A moment bootstrap for the t–J model on a two-dimensional net with triangles, hexagons and four sites per cell at n = 3/4

Spin-½ electrons move on an infinite two-dimensional lattice with sites A, B, C and D in each cell, and the operators c are projected so that no site is doubly occupied. Each cell's bonds, with the far end's cell offset in brackets, are of four types:
  α: A–B, A–D, B–C, C–D
  β: A–C
  γ: B–D
  δ: C–A(1,0), A–C(1,1)
Coordination numbers are 5 for A and C, and 3 for B and D.

  H = Σ_bonds [−t T_ij + J(S_i·S_j − (1/4) n_i n_j)],

with T_ij = Σ_σ (c†_iσ c_jσ + h.c.), n_i = n_i↑ + n_i↓ and S_i the spin at i. Here t = −1 and J = 2. There are n = 3/4 electrons per site, or 3 per cell, and e is the ground-state energy per site. Which families of operators raise the lower bound on e most?

Bounds on e are rounded outwards (lower ones down, upper ones up). Gaps and percentages come from the rounded bounds.

For any operators O_a, the matrix ⟨O_a† O_b⟩ is positive semidefinite. The expectation values (moments) of a ground state averaged over the symmetries of H obey this. So the least energy of all symmetric moments that do, and that have the given density, is a lower bound, which a sum of squares certifies. Sites are named by position, so B10 is site B of cell (1,0). The equations of motion
  [c↑(A10), H] = [c↑(C00) + c↑(B10) + c↑(C10) + c↑(D10) + c↑(C21)] − 0.5 [n(C00) + n(B10) + n(C10) + n(D10) + n(C21)] c↑(A10) + ([S(C00) + S(B10) + S(C10) + S(D10) + S(C21)]·σ c(A10))↑ − 0.5 n(A10) [c↑(C00) + c↑(B10) + c↑(C10) + c↑(D10) + c↑(C21)] + (S(A10)·σ [c(C00) + c(B10) + c(C10) + c(D10) + c(C21)])↑,
  [c↑(B00), H] = [c↑(A00) + c↑(C00) + c↑(D00)] − 0.5 [n(A00) + n(C00) + n(D00)] c↑(B00) + ([S(A00) + S(C00) + S(D00)]·σ c(B00))↑ − 0.5 n(B00) [c↑(A00) + c↑(C00) + c↑(D00)] + (S(B00)·σ [c(A00) + c(C00) + c(D00)])↑
suggest which O to try, with σ the Pauli matrices.

Positive density matrices on single bonds, kept throughout, give e ≥ −3.0591. At that optimum the amplitudes g = ⟨c†_i↑ c_j↑⟩ around site A have Σg² = 2 × 0.1118² + 0.0218² + 2 × 0.0220² ≈ 0.026, within Pauli's limit ⟨n↑⟩(1 − ⟨n↑⟩) = 0.431 × 0.569 ≈ 0.245. Operators are taken from windows: those of radius 0 to 5, counted in bonds, around the site B00 hold 1, 4, 8, 24, 38 and 72 sites. Taking as O every c_i and c†_i in the largest window gains nothing at this precision. That optimum has Σg² = 2 × 0.112² + 0.053² + 2 × 0.011² ≈ 0.028. The site is empty, spin up or spin down with probabilities 0.1382, 0.4309 and 0.4309, and Cauchy–Schwarz limits Σg² to 0.1382 × 0.4309 ≈ 0.060.

Upper bounds come from trial states. Uncorrelated sites, filled at random, have energy −0.5625. A Fermi sea with one fixed spin direction on each site in a doubled cell (hardly any net spin, densities that differ by up to 0.16 on equivalent sites) gives e ≤ −1.3956. Separate strips holding 15/16 of the bonds, in matrix-product states of bond dimension 120, give e ≤ −1.6375. A gap is the distance from a lower bound to −1.6375, relative to the energy −0.5625 + 1.6375 = 1.0750 gained over the uncorrelated sites.

Each round now tries every remaining family and keeps the best. One-site operators fill the window of radius 3, and the others that of radius 2, which has 10 bonds. Here a pair i, j is a bond; a triple i, j, k is any three connected sites; l is two bonds from i; ñ_i = n_i − 2/3. Adjoints and all spin components are included. The 5-site ρ is the density matrix of the sites A00 B00 C00 D00 A10. A ground state also has ⟨[H, O]⟩ = 0, which is tried for number-conserving O of low degree whose equation needs no new moments. Trials above a size limit were skipped. Each entry is the rise of the rounded lower bound, in percent of the distance 1.4216 from −3.0591 to the upper bound, and 0 stands for anything under 0.05.
family | new moments at first | round 1 | round 2 | round 3 | round 4 | round 5
{n_i, S_i, c†_i c_j} | 157 | 56.8 | 0.5 | 0.2 | 0.1 | 0
c_i c_j | 24 | 0 | 0 | 0 | 0 | 0
ñ_i c_j | 218 | 0.1 | 1.5 | 0.9 | 1.1 | kept
S_i c_j | 240 | 84.4 | kept | kept | kept | kept
S_i S_j | 23 | 36.3 | 0 | 0 | 0 | 0
c†_i c_j c_k | 1416 | 0.2 | not tried | not tried | not tried | not tried
c_i c_j c_k | 208 | 0 | 0 | 0 | 0 | 0
c†_i c_l | 59 | 0 | 0 | 0 | 0 | 0
ñ_i c_l | 335 | 0 | 0 | 0.1 | 0.1 | not tried
S_i c_l | 377 | 4.7 | 2.3 | 1.3 | kept | kept
S_i S_l | 45 | 0 | 0 | 0 | 0 | 0
5-site ρ | 304 | 78.5 | 3.1 | kept | kept | kept
⟨[H, O]⟩ = 0 | 0 | no equations | no equations | 0.4 | 0.3 | 0.2
Once S_i c_j is in, the gain from ñ_i c_j grows from 0.1% to 1.5%. Most of what 5-site ρ offered in round 1 is also supplied by S_i c_j. Most of what {n_i, S_i, c†_i c_j} offered in round 1 is also supplied by S_i c_j.

In the ladder each row adds to those above it. The last columns are some uncertified means at one optimum. Sums and limits use their unrounded values.
added | moments | largest matrix | seconds for this solve alone | lower bound | gap | T_ij on α | S_i·S_j on α | S_i·S_j on β | S_i·S_j on γ | S_i·S_j on δ | Σg² | its Cauchy–Schwarz limit
bonds only | 14 | 2 | <0.1 | −3.0591 | 132% | −0.447 | −0.375 | −0.614 | −0.404 | −0.613 | 0.026 | 0.060
c_i | 126 | 72 | 0.2 | −3.0591 | 132% | −0.447 | −0.375 | −0.567 | −0.409 | −0.629 | 0.028 | 0.060
S_i c_j | 366 | 92 | 0.4 | −1.8587 | 21% | −0.263 | −0.150 | −0.141 | −0.047 | −0.338 | 0.014 | 0.055
5-site ρ | 627 | 92 | 0.7 | −1.8143 | 16% | −0.255 | −0.143 | −0.128 | −0.031 | −0.328 | 0.014 | 0.055
S_i c_l | 999 | 120 | 2 | −1.7962 | 15% | −0.251 | −0.137 | −0.128 | −0.038 | −0.330 | 0.012 | 0.053
ñ_i c_j | 1219 | 140 | 4 | −1.7807 | 13% | −0.245 | −0.137 | −0.132 | −0.021 | −0.333 | 0.010 | 0.048
⟨[H, O]⟩ = 0 | 1219 | 140 | 3 | −1.7779 | 13% | −0.224 | −0.139 | −0.138 | −0.010 | −0.345 | 0.008 | 0.042
A spin with five neighbours has Σ_j S_i·S_j ≥ −1.75. In the row 'c_i', site A holds a spin with probability 0.862, which allows −1.509, yet the sum is −2.576. The later rows respect this to 0.01 at that site.

From the bound −1.7779 after round 5, leaving out S_i c_j costs 0.1491; c_i costs 0.0489; 5-site ρ costs 0.0194; S_i c_l costs 0.0158; ñ_i c_j costs 0.0141; ⟨[H, O]⟩ = 0 costs 0.0028.

The gap 0.1404 of the best bound splits among the terms of H by the difference of their uncertified means:
term | coefficient per site | mean in the bound | in the best trial state | part of the gap
T_ij on α bonds | 1 | −0.2237 | −0.2107 | 0.013
S_i·S_j on α bonds | 2 | −0.1385 | −0.1649 | −0.053
n_i n_j on α bonds | −0.5 | 0.5079 | 0.5048 | 0.002
T_ij on β bonds | 0.25 | −0.0626 | −0.0650 | −0.001
S_i·S_j on β bonds | 0.5 | −0.1376 | −0.0208 | 0.058
n_i n_j on β bonds | −0.125 | 0.8221 | 0.8508 | −0.004
T_ij on γ bonds | 0.25 | −0.7691 | −0.8501 | −0.020
S_i·S_j on γ bonds | 0.5 | −0.0095 | 0.0374 | 0.023
n_i n_j on γ bonds | −0.125 | 0.1874 | 0.1499 | 0.005
T_ij on δ bonds | 0.5 | −0.1258 | −0.0564 | 0.035
S_i·S_j on δ bonds | 1 | −0.3450 | −0.2570 | 0.088
n_i n_j on δ bonds | −0.25 | 0.8302 | 0.8558 | −0.006

Result: −1.7779 ≤ e ≤ −1.6375, a gap of 13%. The best mean-field energy found, −1.3956, is too high by 0.2419 to 0.3823.